Two electrons in He₅⁸⁺, with neighbouring nuclei 0.6 bohr apart

Nuclei of charges 2, 2, 2, 2 and 2 are fixed with the last four 0.6 bohr from the first, in tetrahedral directions. In atomic units and in the continuum, an electron has h = −∇²/2 − Σ Zₖ/rₖ. Bound the lowest level E of H = h₁ + h₂ + 1/r₁₂.

Final and intermediate bounds are rounded outwards (lower ones down, upper ones up). Gaps come from the printed bounds.

1. The united atom. Sharing the kinetic energy and the repulsion as 1/5, 1/5, 1/5, 1/5, 1/5 makes H an average of ions of charge 10. Their bare ground state has ⟨r₁₂⟩ = 7/32, so Bazley's projection gives E ≥ −100 + min(32/7, 75/2) = −668/7 ≥ −95.43.

2. The two lowest levels e₁ and e₂ of h. With K = (κ² − ∇²)/2, each 1/rₖ is K/κ on e^(−κrₖ) and at most K/(2κ) on its K-orthogonal complement (Coulomb Sturmians). In K's inner product their normalized overlap is S = (1 + κd)e^(−κd) at distance d. So h's nth level is at least −κ²/2 if Σ Zₖ + λₙ ≤ 2κ, where λₙ is the nth largest eigenvalue of SₖₗZₗ.
At κ = 6.26, S is at most 0.1112 (d = 0.6) and 0.0155 (d = 0.6√(8/3)), and λ₁ is at most the largest row sum with the weights 1, 0.55, 0.55, 0.55, 0.55:
nucleus 1: 2 + 4.4·0.1112 ≤ 2.490
nuclei 2, 3, 4 and 5: 2 + (2·0.1112 + 3.3·0.0155)/0.55 ≤ 2.498
As 10 + 2.498 ≤ 2·6.26, e₁ ≥ −6.26²/2 ≥ −19.60.
At κ = 6.06, S, rounded up by less than 0.001, is 0.123 and 0.019, and by interlacing λ₂ is at most the largest absolute row sum after removing nucleus 1:
nuclei 2, 3, 4 and 5: 2 + 6·0.019 = 2.114
As 10 + 2.114 ≤ 2·6.06, e₂ ≥ −18.37. Without repulsion, E ≥ −2·19.60 = −39.2.

3. Projecting on the unknown orbital. With Δ = e₂ − e₁, the dipole sum rule limits each coordinate's variance in h's ground state to 1/(2Δ), so ⟨r₁₂⟩ ≤ √(3/Δ) for two electrons in it. Bazley's bound 2e₁ + min(√(Δ/3), Δ) rises with both levels, so their lower bounds may stand in.
E ≥ −2·19.60 + min(√(1.23/3), 1.23) ≥ −38.56.

4. A trial state. Put both electrons in (1 + s)e^(−s) at nucleus 1, with s = 4.2r. Its kinetic energy is (3/14)·4.2², its self-repulsion is (5373/12544)·4.2, and its potential is 4.2·v(s), with v = 1/s − (1/s + 19/14 + 5s/7 + s²/7)e^(−2s).
Charge 2 at the centre: v = 9/14.
Charge 8 at distance 0.6: s = 2.52 and v ≥ 0.36794.
So E ≤ (3/7)·4.2² − 8.4·(2·(9/14) + 8·0.36794) + (5373/12544)·4.2 ≤ −26.16.

Result: −38.56 ≤ E ≤ −26.16. Relative to the trial state's total binding, 26.16, the gaps are 265% (united atom), 49.8% (no repulsion) and 47.4% (sum rule). A Gaussian basis gives e₁ ≈ −14.26 and e₂ ≈ −9.26 (uncertified), with which step 3 would give −27.23.